Strictly correlated electrons in Ga⁸⁺ 1s² (2s,2p)⁸ (3s,3p)⁸ 3d⁵

In the continuum and atomic units, Ga⁸⁺ is given a spherical model density ρ by Slater's rules, with ζ rounded to two decimals. Each shell's radial distribution is ∝ r²ⁿ exp(−2ζr): 1s² has n = 1, ζ = 31 − 0.3 = 30.7; (2s,2p)⁸ has n = 2, ζ = (31 − 7·0.35 − 2·0.85)/2 → 13.43; (3s,3p)⁸ has n = 3, ζ = (31 − 7·0.35 − 8·0.85 − 2)/3 → 6.58; 3d⁵ has n = 3, ζ = (31 − 4·0.35 − 18)/3 → 3.87. Pairs at distance d repel with w = 1/d. V is the least mean repulsion of any plan, a joint distribution of the 23 positions with density ρ.

Bounds on V and on integrals are rounded outwards (lower ones down, upper ones up), and percentages come from the printed numbers unless stated otherwise. The tangent's constant term is rounded down, and each ⟨1/r⟩_k is rounded up.

Per electron, the shells have
shell | ⟨1/r⟩ | ⟨r⟩ | ⟨r²⟩ | mean 1/d with itself and later shells
1s | 30.7 | 0.0489 | 0.00318 | 19.19, 6.577, 2.193, 1.290
2sp | 6.71 | 0.186 | 0.0416 | 4.879, 2.157, 1.287
3sp | 2.19 | 0.532 | 0.323 | 1.699, 1.199
3d | 1.29 | 0.904 | 0.935 | 0.9990
The Hartree energy is U = ½∬ρρ/d ≈ 2·19.19 + 16·6.577 + 16·2.193 + 10·1.290 + 32·4.879 + 64·2.157 + 40·1.287 + 32·1.699 + 40·1.199 + 12.5·0.9990 ≈ 652.1. The unrounded terms give 652.069, which is used below.

For a closed-form bound, project each position stereographically to a unit vector X in four dimensions, with r = 0.21 on the equator. Then 1/d = cc′/|X − X′| for c² = 0.42/(0.0441 + r²). By its tangent in |X − X′|² near 1.45², 1/|X − X′| is at least 0.7064 + 0.328 X·X′. The pair sums are squares of Σc and ΣcX less self-terms, and a mean square is at least the squared mean. With ∫ρc ≥ 38.54, ∫ρc² ≤ 79.93 and |∫ρcX| ≥ 0.96, this gives V ≥ ½[0.7064(38.54² − 79.93) + 0.328(0.96² − 79.93)] ≥ 483.

A simple plan puts electron k in the k-th concentric shell of unit charge, in a random direction. By Newton's theorem it sees the inner ones as central charges, so V ≤ Σ(k − 1)⟨1/r⟩_k ≤ 1·18.1 + 2·11.7 + 3·8.84 + 4·7.29 + 5·6.24 + 6·5.44 + 7·4.77 + 8·4.18 + 9·3.65 + 10·3.17 + 11·2.76 + 12·2.44 + 13·2.19 + 14·1.98 + 15·1.80 + 16·1.65 + 17·1.50 + 18·1.37 + 19·1.23 + 20·1.09 + 21·0.932 + 22·0.715 ≤ 593.

Upper bounds. The mean number N(r) within r is 1, 2, … at r = 0.0420, 0.0717, 0.101, 0.126, 0.149, 0.172, 0.197, 0.224, 0.256, 0.295, 0.339, 0.387, 0.435, 0.483, 0.532, 0.583, 0.638, 0.700, 0.773, 0.864, 0.988, 1.18. Cut ρ into 2300 thin shells of equal weight, deal them into 100 equally likely configurations, optimize each one's angles and rotate it at random. Placing electrons at N(r) = t, 1 + t, 2 + t, … for 0 < t < 1 gives V ≤ 536.08, the zigzag t, 2 − t, 2 + t, 4 − t, 4 + t, … gives 534.75, and annealing the deal gives 534.55 (18 s).

Lower bounds. Suppose w ≥ g = u(r) + u(r′) + Σ_{l≤L} K_l(r, r′) P_l(cos θ) at all radii and mutual angles θ, where each kernel K_l is positive semidefinite. Summed over all pairs and self-pairs, its term is a sum of squared multipole moments, which average at least those of ρ (zero for l > 0). So V ≥ 22∫ρu + ½∬ρρK₀ − ½Σ∫ρK_l(r, r). A semidefinite program finds g in 22 radial splines, and interval arithmetic checks it everywhere, lowering it slightly where needed. Gaps to the best plan are relative to U − V ≈ 118:
L | unknowns | V ≥ | gap | time | g at r = r′ = 0.36
0 | 253 | 417.39 | 99.29% | 8 s | 1.39
1 | 506 | 514.10 | 17% | 15 s | 1.96 + 0.84 cos θ
2 | 759 | 529.15 | 4.6% | 20 s | 2.13 + 1.09 cos θ + 0.35 P₂
3 | 1012 | 533.67 | 0.75% | 26 s | 2.23 + 1.26 cos θ + 0.55 P₂ + 0.16 P₃
4 | 1265 | 534.09 | 0.39% | 28 s | 2.27 + 1.35 cos θ + 0.65 P₂ + 0.24 P₃ + 0.05 P₄
6 | 1771 | 534.10 | 0.38% | 34 s | 2.27 + 1.34 cos θ + 0.65 P₂ + 0.24 P₃ + 0.05 P₄
Terms of g under 0.005 in size are left out.

So 534.10 ≤ V ≤ 534.55, and rounding outwards, −117.97 ≤ V − U ≤ −117.51. What follows is uncertified. In the best plan, multipole fluctuations account for 2% of the unrounded gap (l = 0), 4% (l = 1), 9% (l = 2), 6% (l = 3) and 4% (l = 4). The rest is any other l, w − g on the plan's pairs, and discretization. The point-charge-plus-continuum model of V − U, −1.451∫ρ^(4/3) + 0.005317∫|∇ρ|²/ρ^(4/3) ≈ −122.94 + 5.46 = −117.48, misses that bracket by at most 0.1% of U − V.

The bound's derivative approximates the Kantorovich potential v = δV/δρ; a trap −v would balance the repulsion. The last three columns are averages over the best plan, for an electron at r and for the count within r:
r | N(r) | ρ | v − v(1.6) | r² × outward force | distance to nearest neighbour | count's variance
0.018 | 0.20 | 6174 | 85.7 | 0.05 | 0.089 | 0.2
0.031 | 0.61 | 2901 | 83.4 | 0.20 | 0.079 | 0.2
0.1 | 2.97 | 294 | 66.6 | 2.26 | 0.11 | 0.4
0.16 | 5.48 | 135 | 54.8 | 4.33 | 0.15 | 0.7
0.22 | 7.86 | 57 | 45.9 | 6.37 | 0.19 | 0.7
0.31 | 10.35 | 19 | 36.0 | 8.82 | 0.26 | 0.3
0.42 | 12.68 | 9.4 | 27.6 | 11.33 | 0.34 | 1.1
0.54 | 15.17 | 5.5 | 21.0 | 13.62 | 0.43 | 0.7
0.67 | 17.54 | 2.8 | 15.8 | 15.53 | 0.51 | 0.7
0.86 | 19.96 | 1.0 | 10.3 | 17.53 | 0.66 | 0.6
1.3 | 22.35 | 0.12 | 2.94 | 20.02 | 0.97 | 0.4
1.6 | 22.81 | 0.026 | 0 | 20.89 | 1.2 | 0.2

How closely the rounded series for g follow w at r = r′ = 0.36 (rounded and not yet lowered, they can slightly exceed it):
θ | w | L = 1 | L = 2 | L = 4 | L = 6
15° | 10.64 | 2.77 | 3.50 | 4.39 | 4.38
30° | 5.37 | 2.69 | 3.29 | 3.92 | 3.92
45° | 3.63 | 2.55 | 2.99 | 3.32 | 3.32
60° | 2.78 | 2.38 | 2.63 | 2.74 | 2.74
75° | 2.28 | 2.18 | 2.27 | 2.28 | 2.28
90° | 1.96 | 1.96 | 1.96 | 1.96 | 1.96
105° | 1.75 | 1.74 | 1.71 | 1.75 | 1.75
120° | 1.60 | 1.54 | 1.54 | 1.60 | 1.61
150° | 1.44 | 1.23 | 1.40 | 1.43 | 1.44
180° | 1.39 | 1.12 | 1.39 | 1.38 | 1.39

Each program's dual is a relaxed pair distribution. In any plan 23 + 2⟨Σ_{i<j} P_l(cos θ)⟩ is a mean square, but these distributions need to keep it nonnegative only for l ≤ L:
l | L = 1 | L = 2 | L = 4 | L = 6 | plan
1 | 0.3 | 0.1 | 0.3 | 0.3 | 0.5
2 | −219 | 2.6 | 0.8 | 0.7 | 1.1
3 | 53 | −200 | 5 | 5 | 4
4 | 195 | 183 | 15 | 14 | 13
5 | −13 | 0.2 | −5 | 4 | 11
6 | −105 | 146 | 80 | 85 | 42